Relaxation rate of a kinetically constrained spin chain

In equilibrium the sites of an infinite chain independently hold 0 or 1, with probabilities 1/2 and 1/2. Site i is redrawn at rate 1 in the surroundings 0·11, 1·10, 1·11 and at rate 2 in the surroundings 0·10, 1·00, 1·01 (the dot is site i), and is frozen otherwise. Bound the generator's gap Δ.

All bounds are rounded outwards (lower ones down, upper ones up). The percentage width comes from the printed bounds.

Minus the generator is H = Σhᵢ, where hᵢ = g(1 − average over site i), and the rate g depends on the context, which is written with a dot for that site. A site with 11 on its right is always mobile, so that string can spread to free any site, and only constants are invariant.

On 2 free sites (in parentheses) between fixed ones, the slowest blocks of H are
0(00,01,10,11)10: [[2,−2,0,0], [−2,3,0,−1], [0,0,1,−1], [0,−1,−1,2]]/2, characteristic polynomial x(4x³ − 16x² + 17x − 4), eigenvalues 0, 0.329, 1.26, 2.41
0(00,01,10,11)11: [[1,−1,0,0], [−1,2,0,−1], [0,0,1,−1], [0,−1,−1,2]]/2, characteristic polynomial x(x − 1)(2x² − 4x + 1), eigenvalues 0, (2 − √2)/2, 1, (2 + √2)/2
0(01,10,11)00 (and 1 more with this spectrum): [[1,0,−1], [0,1,−1], [−1,−1,2]], eigenvalues 0, 1, 3
1(00,01,10,11)00 (and 1 more with this spectrum): [[2,0,−2,0], [0,1,0,−1], [−2,0,4,−2], [0,−1,−2,3]]/2, characteristic polynomial x(2x³ − 10x² + 13x − 4), eigenvalues 0, 0.449, 1.43, 3.12
1(00,01,10,11)11: [[3,−1,−2,0], [−1,2,0,−1], [−2,0,3,−1], [0,−1,−1,2]]/2, characteristic polynomial x(x − 1)(2x² − 8x + 7), eigenvalues 0, 1, (4 − √2)/2, (4 + √2)/2

On 3 free sites, the slowest blocks of H are
0(000,001,010,011,100,101,110,111)10: [[2,−2,0,0,0,0,0,0], [−2,3,0,−1,0,0,0,0], [0,0,3,−1,0,0,−2,0], [0,−1,−1,3,0,0,0,−1], [0,0,0,0,4,−2,−2,0], [0,0,0,0,−2,3,0,−1], [0,0,−2,0,−2,0,5,−1], [0,0,0,−1,0,−1,−1,3]]/2, characteristic polynomial x(32x⁷ − 416x⁶ + 2176x⁵ − 5888x⁴ + 8770x³ − 7002x² + 2627x − 304), eigenvalues 0, 0.196, 0.867, 1.27, 1.89, …
0(000,001,010,011,100,101,110,111)11: [[1,−1,0,0,0,0,0,0], [−1,2,0,−1,0,0,0,0], [0,0,3,−1,0,0,−2,0], [0,−1,−1,3,0,0,0,−1], [0,0,0,0,3,−1,−2,0], [0,0,0,0,−1,2,0,−1], [0,0,−2,0,−2,0,5,−1], [0,0,0,−1,0,−1,−1,3]]/2, characteristic polynomial x(x − 1)(16x⁶ − 160x⁵ + 608x⁴ − 1112x³ + 1004x² − 398x + 45), eigenvalues 0, 0.180, 0.774, 1, 1.40, …

Upper bounds. A test function Σₓe^(ikx)uₓ gives Δ ≤ f/S, its Dirichlet form over its variance, per site. Below, [w] is 1 where the string w occurs and 0 elsewhere. For u = [000000] at k = 0, f sums probability × rate × |change|² over one direction of each move that contributes: 00000(1→0)10 1/256 × 1 × 1; 00000(1→0)11 1/256 × 1/2 × 1; 1(1→0)00000 1/128 × 1 × 1. S is the Fourier sum of the covariances at all distances. The best few distinct bounds from each length of string, with k the best multiple of π/2 or π/3 for each u:
u | mean | covariance at distance 0, 1, … | k | S | f | Δ ≤
[0] | 1/2 | 1/4 | 0 | 1/4 | 9/32 | 9/8
[00] | 1/4 | 3/16, 1/16 | 0 | 5/16 | 7/32 | 7/10
[01] | 1/4 | 3/16, −1/16 | 0 | 1/16 | 1/16 | 1
[000] | 1/8 | 7/64, 3/64, 1/64 | 0 | 15/64 | 7/64 | 7/15
[101] | 1/8 | 7/64, −1/64, 1/64 | π | 11/64 | 11/64 | 1
[0000] | 1/16 | 15/256, 7/256, 3/256, 1/256 | 0 | 37/256 | 7/128 | 14/37
[00000] | 1/32 | 31/1024, 15/1024, 7/1024, 3/1024, … | 0 | 83/1024 | 7/256 | 28/83
[000000] | 1/64 | 63/4096, 31/4096, 15/4096, 7/4096, … | 0 | 177/4096 | 7/512 | 56/177
Optimizing u on 2, 3, 7, 9 sites (2, 4, 64, 256 parameters, 0.4 s) gives Δ ≤ 0.559, 0.323, 0.186, 0.165 at k = 0.

Lower bounds. Let εₘ be the least nonzero level of m consecutive terms with the worst fixed boundary. Terms more than 2 apart commute, so their products are ≥ 0, and ‖h‖ ≤ 2. Squaring the block and adding its translates, as Knabe did, then gives Δ ≥ (mεₘ − 2² × 2)/(m − 2), which no length below makes positive. More flexibly, a semidefinite program makes Σᵢⱼhᵢhⱼ/(m − |i − j|) − γΣhᵢ/m + Y⊗1 − 1⊗Y ≥ 0 on the block, where Y acts on the excited states of m − 1 terms, within each class of strings that they connect. Over all translates Y cancels and only distant products are missing, so H² ≥ γH and Δ ≥ γ.
m | largest matrix | εₘ ≥ | that boundary | unknowns in Y | γ | seconds
3 | 8 | 0.1800 | 0…11 | 42 | 0.0251 | 0.05
4 | 16 | 0.1324 | 0…11 | 210 | 0.0452 | 0.07
5 | 32 | 0.1076 | 0…11 | 930 | 0.0457 | 0.4
6 | 64 | 0.0927 | 0…11 | 3906 | 0.0458 | 11
7 | 128 | 0.0828 | 0…11 | – | not run | 0.07
8 | 256 | 0.0760 | 0…11 | – | not run | 0.3

What mattered at m = 5. Each version of that inequality is limited by a worst block state (uncertified), whose products at distance 0, 1, … add up to about the best γ, in units of its energy. With Y = 0 it has 12, 28, 31, 22, 7% of its energy on successive terms (averaged over degenerate states), whereas Y forces equal shares.
version | % of its energy in the leading contexts | products by distance | γ
Y = 0 | 1·00: 80, 1·10: 10, 0·10: 4, 1·01: 4, the rest: 2 | 1.877, −2.220, 0.132, 0.018, 0.001 | none
no products beyond distance 2 | 1·00: 59, 0·11: 14, 1·10: 12, 0·10: 10, the rest: 5 | 1.7019, −1.7621, 0.0995 | 0.0392
full | 0·11: 52, 0·10: 27, 1·10: 6, 1·11: 5, the rest: 10 | 1.3701, −1.3120, −0.0148, 0.0022, 0.0002 | 0.0457

So 0.0458 ≤ Δ ≤ 0.165, a width of 72% of the upper bound.